A Delsarte–Yudin test of the axes through a cyclic code of length 21 and dimension 11 over GF(2) as a ground state of −ln r on ℝP²⁰

N = 2048 undirected axes in ℝ²¹ act as classical particles. Two at an angle θ have the distance r = sin θ. The energy E sums −ln r over all 2096128 pairs, and E₀ is its minimum. The candidate is the axes through the sequences of length 21 over GF(2) that obey the linear recurrence with characteristic polynomial z¹¹ + z⁹ + z⁴ + z³ + 1, with each symbol replaced by ±1 and the whole vector normalized.

Bounds are rounded outwards (lower ones down, upper ones up). Unlike other decimals, differences from a bound (also as percentages) use its printed value, and shares of the slack are rounded so that they add up.

Words that differ in w places have the inner product 1 − (2/21)w. The code is linear, and listing it gives each word's partners as 168 at w = 6, 210 at w = 8, 1008 at w = 10, 280 at w = 12, 360 at w = 14, 21 at w = 16. For axes these inner products are squared.

With t = cos²θ, a pair has f(t) = −½ ln(1 − t). The zonal polynomials of ℝP²⁰ are P₁ = (21t − 1)/20, P₂ = (575t² − 138t + 3)/440, P₃ = (1305t³ − 675t² + 75t − 1)/704, P₄ = (267003t⁴ − 226548t³ + 54810t² − 3780t + 35)/91520, … Decimals are calculated from unrounded values, and then rounded.
t | partners n | f | P₁ | P₂ | P₃ | P₄
1/441 | 1008 | 0.001135074 | −1/21 | 1189/194481 | −0.0011838 | 0.00029182
1/49 | 280 | 0.01030964 | −1/35 | 127/132055 | 479/1294139 | −0.00023158
25/441 | 210 | 0.02917981 | 1/105 | −0.0067620 | 0.0018753 | −0.00045519
1/9 | 360 | 0.05889152 | 1/15 | −53/4455 | 1/891 | 41/173745
9/49 | 168 | 0.1014704 | 1/7 | −177/26411 | −3511/1294139 | 0.00098208
121/441 | 21 | 0.1603619 | 5/21 | 40955/2139291 | −0.0060819 | −0.00046112
So E/N = ½ Σ n f = 25.8871. The candidate's structure factors S_k = 1 + Σ n P_k are S₁ = 0, S₂ = 102400/101871, S₃ = 0.12473, S₄ = 1.3740, so it's a 1-design. Any configuration's S_k are sums of squares, and for h = Σ c_k P_k,
2E/N = 2048c₀ − h(1) + Σ n (f − h) + Σ_(k≥1) c_k S_k.
A bound needs h ≤ f and c₁, c₂, … ≥ 0.

In an ideal 3-design, the 2047 partners would have Σt = 2027/21, Σt² = 1887/161, Σt³ = 1243/805. Gauss quadrature puts them at the roots of 1044775t² − 144486t + 831, that is at 0.006, 0.1323, with weights 1380.04, 666.96. Let h touch f nearby. The divided differences of f at 1/100, 1/100, 9/68, 9/68 are
order 0: 0.005025168, 0.005025168, 0.07098513, 0.07098513
order 1: 0.5050505, 0.5390958, 0.5762712
order 2: 0.2782552, 0.3038369
order 3: 0.209081
Newton's products expand as
t − 1/100 = 79/2100 + (20/21) P₁
(t − 1/100)² = 25883/4830000 + (22/105) P₁ + (88/115) P₂
(t − 1/100)²(t − 9/68) = 0.0004135215 + (16753/535500) P₁ + (395758/1417375) P₂ + (704/1305) P₃
So h = 0.02560226 + 0.5458426 P₁ + 0.2713051 P₂ + 0.1127916 P₃. The slack f − h = (t − 1/100)²(t − 9/68)² f⁽⁴⁾(ξ)/24 is nonnegative, like every derivative of f. Hence E₀/N ≥ (2048c₀ − h(1))/2 ≈ (2048 × 0.02560226 − 0.9555416)/2, and
25.738 ≤ E₀/N ≤ 25.888.

These bounds differ by 0.150, which is 44% of the 0.339 saved over random positions. Of the slack, 0.1% comes from t = 1/441, under 0.1% from t = 1/49, 0.1% from t = 25/441, 0.1% from t = 1/9, 0.8% from t = 9/49, 2.1% from t = 121/441, 92.0% from S₂ and 4.8% from S₃.

Lower degrees give 24.7 (degree 1, contacts at 0.047) and 25.72 (degree 2, contacts at 0, 0.121).